How low can the lattice energy of rigid-ion Cs₂SrF₄ be, over all crystal structures?

Ions are modelled as classical hard spheres with central point charges: Cs⁺ of radius 1.7 Å, Sr²⁺ of radius 1.2 Å and F⁻ of radius 1.35 Å. Two ions that don't overlap have the energy Z_i Z_j/r, with r in Å, so the unit is e²/(4πε₀ Å), about 14.4 eV. The radii only define a model, which needn't reproduce a real compound. Bound E₀, the infimum of the Ewald energy per formula unit over all periodic arrangements with the composition Cs₂SrF₄, at any density and with any cell.

Bounds are rounded outwards (lower ones down, upper ones up), and the separate crystals' energies up. Gaps come from the printed bounds, as does the final percentage saved, which is rounded up.

Onsager spreads each charge over its ion's surface. By Newton's theorem no pair energy changes, and the total with the self-energies Z²/(2R) is a nonnegative field energy. So E₀ ≥ −(2/1.7 + 4/1.2 + 4/1.35)/2 ≈ −(1.1765 + 3.3333 + 2.963)/2 ≥ −3.737. Shells of like sign may overlap, since that only lowers their repulsion. So the cations' shells can grow by δ if the anions' shrink by δ. The best δ solves 2/(1.7 + δ)² + 4/(1.2 + δ)² = 4/(1.35 − δ)², and δ = 0.15 gives E₀ ≥ −(2/1.85 + 4/1.35 + 4/1.2)/2 ≈ −(1.0811 + 2.963 + 3.3333)/2 ≥ −3.689.

The contact distances are Cs–Cs 3.4, Cs–Sr 2.9, Cs–F 3.05, Sr–Sr 2.4, Sr–F 2.55, F–F 2.7, and the radius ratios are 1.26 and 0.89. Each structure type (or its antitype) below has its free parameters tuned within a range and is shrunk until ions touch. Only the nearest shells are listed.
type | F around Cs | F around Sr | touching, to 0.5% | volume (Å³) | E, at most
K₂NiF₄ (c/a = 3.02) | 1 at 3.05, 4 at 3.30 | 6 at 2.55–2.56, 16 at 5.70–5.71 | Cs–F, Sr–F | 201 | −2.962
spinel | 6 at 3.05, 6 at 5.20 | 4 at 2.55, 12 at 4.99 | Cs–F, Sr–F | 220 | −2.891
The first is I4/mmm with a = 5.100 and c/a = 3.023, Cs at (0, 0, 0.364), Sr at (0, 0, 0), F at (0, 1/2, 0) and (0, 0, 0.166). Separate crystals, 2 CsF (CsCl type, −0.5779 each) + SrF₂ (fluorite type, −1.9759), give −3.131, which is lower.
The K₂NiF₄ type lies 0.727 above the better smearing bound. No shells overlap in it, so all of that is field energy.

More generally, replace each pair energy by a smooth h_ij(r) that is no larger beyond contact. If the matrix of Fourier transforms ĥ_ij(k) is positive semidefinite, the sum of h over all pairs and self-pairs is a sum of squares over k, so E₀ ≥ −[2h_CsCs(0) + h_SrSr(0) + 4h_FF(0)]/2. A semidefinite program takes h_ij as a Gaussian-smoothed pair energy plus a polynomial in r² times a Gaussian, and interval arithmetic verifies it. Its dual is the relaxed optimum, a set of neighbour shells (uncertified, and counted only above 0.02 neighbours) that no crystal need have. Gaps are relative to the best lattice energy found.
method | F touching Cs | F touching Sr | h_CsCs(0), h_SrSr(0), h_FF(0) | lower bound | gap | seconds (per Gaussian width)
ionic radii | – | – | 0.588, 3.333, 0.741 | −3.737 | 19% | –
shifted radii | – | – | 0.541, 2.963, 0.833 | −3.689 | 18% | –
degree 3 | 7.99 | 14.2 | 0.539, 2.719, 0.745 | −3.389 | 8.2% | 1.4
degree 7 | 5.38 | 13.2 | 0.4943, 2.6751, 0.7364 | −3.305 | 5.6% | 1.7
degree 15 | 5.14 | 13 | 0.4902, 2.6670, 0.7363 | −3.297 | 5.3% | 3.6
degree 23 | 5.14 | 13 | 0.4902, 2.6666, 0.7363 | −3.297 | 5.3% | 7.0
So −3.297 ≤ E₀ ≤ −3.131.

nearest shells | relaxed optimum | K₂NiF₄ type
Cs around Cs | 1.11 at 6.18, 10.1 at 7.62 | 1 at 4.19, 4 at 5.04
Sr around Cs | 4.15 at 4.07, 2.94 at 5.60 | 4 at 4.17, 1 at 5.61
F around Cs | 5.14 at 3.05, 14.1 at 5.51 | 1 at 3.05, 4 at 3.30
Sr around Sr | 8.14 at 3.48, 7.99 at 5.02 | 4 at 5.10, 4 at 7.21
F around Sr | 13 at 2.55, 37.2 at 4.93 | 6 at 2.55–2.56, 16 at 5.70–5.71
F around F | 9.57 at 3.15, 15.9 at 4.78 | 6 at 3.61, 2 at 4.44
Without the hard cores between like charges, the gap grows by less than a hundredth of itself.

So forming Cs₂SrF₄ from the separate crystals above can save at most 5.4% of their lattice energy.